Sum-rule bounds on the frontier π polarizability of all-trans-decapentaene

All-trans-decapentaene, C₁₀H₁₂, has the SMILES C=C/C=C/C=C/C=C/C=C, whose order numbers its heavy atoms. It is held planar, with these (y, z) in Å and their images under (y, z) → (−y, −z): C1 (−0.24, 5.55), C2 (0.39, 4.35), C3 (−0.29, 3.07), C4 (0.35, 1.88), C5 (−0.32, 0.60), H on C1 (−1.33, 5.62), H on C1 (0.31, 6.48). The other hydrogens lie on the outer bisectors, with C–H = 1.09 Å. Ĥ is the Coulomb Hamiltonian of 8 of its 10 valence π electrons (64 electrons in all are frozen) in 9 orbitals: π₂² π₃² π₄² π₅² of Hartree–Fock (RHF) in 6-31G, and the 5 virtual π combinations closest to the STO-3G space. Its rounded integrals define a finite-basis problem, not the continuum one. Energies are in Eh, with totals counted from E(RHF) = −385.443 Eh. The Fock levels are π₂ −0.449 (17% each on C3 and C8), π₃ −0.397 (17% each on C2 and C9), π₄ −0.331 (18% each on C1 and C10), π₅ −0.255 (15% each on C3 and C8), π₆ 0.130 (15% each on C3 and C8), π₇ 0.223, π₈ 0.312 (18% each on C2 and C9), π₉ 0.385 (17% each on C3 and C8) and π₁₀ 0.430 (17% each on C5 and C6). Percentages are uncertified weights of orbitals on atoms and, below, of vectors in excitations i → a of the RHF determinant (only the largest are listed).

ψ is the lowest of 2676 ¹Ag states (in C₂h). An excited state n, at ω above it, has strength s = |⟨n|Z|ψ⟩|², where Z sums the electrons' coordinates. Bound α_zz = 2Σs/ω, and likewise α_yy, in atomic units, from the sums m_k = Σsωᵏ, which are expectation values in ψ, and a sharp floor under ω. Bounds are rounded outwards. Widths are taken from the printed bounds; other table entries, intermediate steps and diagnostics use unrounded values.

Z takes ψ into 2616 excited ¹Bu states, as 74% π₅ → π₆ and 10% π₄ → π₇. The lowest (81% π₅ → π₆) has ω ≥ Δ = 0.279. Both ψ and Δ come from an untimed diagonalization, and are then verified. The sums are m₀ = 18.0732, m₁ = 5.88771, m₂ = 2.38247 and m₃ = 1.41378. Putting every ω at Δ gives Unsöld's α_zz ≤ 2m₀/Δ = 36.146/0.279 ≈ 130. The mean is a₁ = m₁/m₀ = 0.32577, so by convexity α_zz ≥ 36.146/0.32577 ≈ 110. With the variance b₁² = m₂/m₀ − a₁² ≈ 0.02570, the worst case is a 2×2 matrix with elements a₁, b₁ and a* that has one level at Δ. That needs a* = 0.279 + 0.02570/(0.32577 − 0.279) ≈ 0.828, so α_zz ≤ 36.146/(0.32577 − 0.02570/0.8284) ≈ 123. From m₃ the true element is a₂ ≈ 1.047, and 36.146/(0.32577 − 0.02570/1.047) ≈ 119.9 is a lower bound again. In general the sums through m_2k fix k Lanczos steps, and α_zz = 2m₀/(a₁ − b₁²/(a₂ − b₂²/…)). As the derivatives of 1/ω alternate in sign, this is too low when cut off after a_k (Gauss), and too high when closed by the a* that puts a pole at Δ (Radau):
k | a_k | b_k | a* | α_zz ≥ | ≤ | width/middle
1 | 0.3258 | 0.1603 | 0.8284 | 110 | 123 | 11%
2 | 1.047 | 0.3125 | 0.7255 | 119.9 | 121.5 | 1.3%
3 | 1.167 | 0.5843 | 1.051 | 120.85 | 121.23 | 0.31%
4 | 1.466 | 0.6490 | 1.295 | 121.089 | 121.185 | 0.079%
5 | 1.823 | 0.6761 | 1.144 | 121.149 | 121.173 | 0.020%

The 5 steps take 32 ms. At k = 2, Gauss puts the rounded strengths 17.29 at 0.292 and 0.78 at 1.081, and Radau 16.04 at 0.279, 1.65 at 0.561 and 0.39 at 1.258. The uncertified spectrum's main lines are 14.5 at 0.279 (81% π₅ → π₆), 1.31 at 0.286 (21% π₃ → π₆) and 1.16 at 0.430 (55% π₄ → π₇). Radau's pole at Δ gives 95% of its bound, and the real level 86% of α_zz. The upper side has 20% of the unrounded slack. The oscillator strengths sum to 2m₁ = 11.8, against 8 active electrons, and Kirkwood's continuum formula 4m₀²/8 = 163.3 is no lower bound here: it exceeds the upper one.

Y takes ψ into 2616 excited ¹Bu states, as 29% π₂ → π₉, 25% π₃ → π₈ and 20% π₄ → π₇. The lowest (81% π₅ → π₆) has ω ≥ Δ = 0.279. Here m₀ = 2.139, so α_yy ≤ 4.279/0.279 ≈ 15.4, and then:
k | a_k | b_k | a* | α_yy ≥ | ≤ | width/middle
1 | 0.5003 | 0.1651 | 0.4022 | 8.55 | 9.90 | 15%
2 | 0.6255 | 0.3076 | 0.7027 | 9.36 | 9.62 | 2.7%
3 | 0.9386 | 0.3560 | 0.8163 | 9.542 | 9.587 | 0.47%
4 | 1.224 | 0.5720 | 1.082 | 9.569 | 9.581 | 0.13%

By each table's last row, the difference α_zz − α_yy lies in [111.568, 111.604], and its sign is settled at k = 1. At a frequency ν < 0.279, 2/ω becomes 1/(ω − ν) + 1/(ω + ν). At k = 5, the ν² coefficient of α_zz lies in [1474.0, 1477.8], and α_zz(ν) in:
ν | k = 1 | k = 2 | k = 5
0.084 | [118, 135] | [130.7, 133.1] | [132.560, 132.619]
0.17 | [152, 194] | [180.9, 190.0] | [188.03, 188.53]
0.25 | [269, 610] | [447, 592] | [557, 579]